Frustrating spins 5/2 on a ring of 5 with one edge capped

All 6 sites have spin s = 5/2. H = Σ J Sᵢ·Sⱼ over 7 bonds:
J = 2 on 1–5, 2–3, 3–4, 4–5
J = −1 on 1–6, 2–6
J = x on 1–2
As x rises from 0, bound the first point x* at which the ground state's total spin changes.

Bounds are rounded outwards (lower ones down, upper ones up), and the intercepts and slopes of the states' lines are rounded up. Percentages come from the printed bounds.

Write H = A + xB. For x ≤ 0, Lieb–Mattis applies to the sublattices {1,2,4,6} and {3,5}, of spins 4×5/2 = 10 and 2×5/2 = 5, so S = 5. Let E be the lowest energy with S = 5, and F that of the other 15 sectors. Certified diagonalization (0.5 s) gives, at x = 0:
S | multiplets | energy ≥ | slope ⟨B⟩ ≤
1 | 315 | −48.853 | −0.449
2 | 475 | −53.435 | −0.095
3 | 575 | −58.801 | 0.196
4 | 609 | −64.401 | 0.424
5 | 581 | −70.367 | 5.705
6 | 505 | −65.372 | 5.800
7 | 405 | −59.351 | 5.888
8 | 300 | −52.225 | 5.972
The 8 sectors left out have energy ≥ −45.236.

Split B into solvable pieces:
  S₁·S₂ ≥ −(5/2)×(5/2 + 1) = −8.75
So B ≥ −8.75. By Weyl, F ≥ −65.372 − 8.75x while E's state at x = 0 gives E ≤ −70.366 + 5.705x, so x* ≥ 4.994/14.455 ≥ 0.345.

E and F are concave, so they lie above their chords and below their states' lines ⟨A⟩ + x⟨B⟩. The spin holds while one of E's lines is under F's chords, and has changed once one of F's lines is under E's chords. A coarse scan first finds the spin changed at x = 1.5, so start there.
x = 1.5: E ≥ −62.695 with line −68.52 + 3.885x, and F ≥ −64.533 (S = 4) with line −63.231 − 0.867x.
  −70.366 + 5.705x minus F's chord is −4.994 at 0 and 2.7245 at 1.5, so x* ≥ 1.5×4.994/7.7185 ≥ 0.97.
  −63.231 − 0.867x minus E's chord is 7.136 at 0 and −1.8365 at 1.5, so x* ≤ 1.5×7.136/8.9725 ≤ 1.20.
x = 1.1: E ≥ −64.459 with line −69.766 + 4.826x, and F ≥ −64.296 (S = 4) with line −63.91 − 0.349x.
  [0, 1.1] is safe: at worst, at 1.1, −64.457 < −64.296.
  −69.766 + 4.826x minus F's chord is −0.1614 at 1.1 and 2.006 at 1.5, so x* ≥ 1.1 + 0.4×0.1614/2.1674 ≥ 1.1297.
  −63.91 − 0.349x minus E's chord is 0.1651 at 1.1 and −1.7385 at 1.5, so x* ≤ 1.1 + 0.4×0.1651/1.9036 ≤ 1.1347.
x = 1.137: E ≥ −64.2815 with line −69.6979 + 4.7639x, and F ≥ −64.309 (S = 4) with line −63.8653 − 0.3901x.
  −69.6979 + 4.7639x minus F's chord is −0.16161 at 1.1 and 0.0276543 at 1.137, so x* ≥ 1.1 + 0.037×0.16161/0.1892643 ≥ 1.1315.
  −63.8653 − 0.3901x minus E's chord is 0.16459 at 1.1 and −0.0273437 at 1.137, so x* ≤ 1.1 + 0.037×0.16459/0.1919337 ≤ 1.1318.

So 1.1315 ≤ x* ≤ 1.1318. The width is 0.027% of the lower end, and Weyl's bound reached 30% of that end. To first order in x, S = 4 would cross at (−64.401 + 70.367)/(5.705 − 0.424) ≈ 1.13. Classical spins start to cant near 1.00. Further diagonalization finds a ground state with S = 4 at x = 1.14 and 1.5; S = 3 at x = 2; S = 2 at x = 3 and 5; S = 1 at x = 10.